Saturation field of competing exchange on the bilayer checkerboard lattice, J = (0.4, 1, −2)

Spins 1/2 sit on the infinite bilayer checkerboard lattice. Its 2D cell has four sites (A1 to A4), and A2(−1,0) is A2 shifted by (−1,0) cells. Each cell's 14 bonds form three symmetry classes:
class 1, J₁ = 0.4: A1–A2, A1–A2(−1,0), A1–A2(0,1), A1–A2(−1,1), A3–A4, A3–A4(1,0), A3–A4(0,−1), A3–A4(1,−1) (in a layer, making separate nets)
class 2, J₂ = 1: A1–A1(0,1), A2–A2(1,0), A3–A3(1,0), A4–A4(0,1) (in a layer, making chains)
class 3, J₃ = −2: A1–A4, A2–A3 (rungs, making dimers)
H = Σ J Sᵢ·Sⱼ − h Σ Sᶻᵢ counts each bond once, with ħ = 1. Bound h*, the least h at which the fully polarized state is a ground state.

Bounds are rounded outwards (lower ones down, upper ones up), and a tiny safety margin can shift even round values. Gaps come from the printed bounds.

Let p₁, p₂, p₃ average the singlet projector Π = 1/4 − S·S by class, and n average ν = 1/2 − Sᶻ. A cell's energy exceeds the polarized state's by −3.2 p₁ − 4p₂ + 4p₃ + 4hn. Since 0 ≤ Πᵢⱼ ≤ νᵢ + νⱼ, and the antiferromagnetic couplings sum to 3.6 at A1, h* ≤ 3.6.

Give a magnon, or one flipped spin, the amplitudes u = 1, 0, 0, 1 on A1, A2, A3, A4, changing sign with each step along the second axis. A bond's Π is then (Δu)²/2, and by class Σ(Δu)² is 8 × 1² = 8, 2 × 2² = 8 and 0. So h* ≥ (0.4 × 8 + 8)/(2 × 2) = 14/5 = 2.8.

A search for compact bound states of two, three or four magnons found none that beats one magnon.

Spread the coefficients of −3.2 p₁ − 4p₂ + 4p₃ + 4hn over a cluster to make an operator W, perhaps with added terms whose weights cancel over equivalent places. If W ≥ 0, then summing its symmetry copies shows that no state lies below the polarized one, so h* ≤ h. Here is one of 12 clusters tried with tuned weights, the best trade-off of bound and simplicity in its size range:
I, a tetrahedron with one of its 16 neighbours: A1, A2, A1(0,−1), A2(−1,0), A3(−1,0)
The table has the best h at which a search by Newton's method certified each, to 0.001, with the number of free weights in brackets.
cluster | sites | equal weights | tuned weights | added pair terms | added three-site terms | gap relative to 2.800 | seconds
I | 5 | 3.501 | 2.801 (5) | 2.801 (9) | 2.801 (16) | 0.036% | 0.3

At h = 2.81, number the sites of I from 1 to 5 and share out these weights evenly:
Π, class 1, total −3.2: −1.6 over 1–2, 2–3; −1.6 over 1–4, 3–4
Π, class 2, total −4: −2 over 1–3; −2 over 2–4
Π, class 3, total 4: 4 over 4–5
ν, total 11.24: 5.61 over 1, 3; 2.81 over 2; 2.81 over 4; 0.01 over 5
With 1 to 5 flipped spins, W's lowest levels are 0.0050, 0.45, 1.3, 5.6, 11. Interval Cholesky factorization proves W ≥ 0.0049 outside the polarized state, where it vanishes, so h* ≤ 2.81. The table's 2.801 comes from a separate certificate at that h, with the weights tuned to seven decimals.

The best upper bound is the table's entry for I with tuned weights, whose certificate isn't printed. So 2.800 ≤ h* ≤ 2.801. The two sides are only 0.001 apart.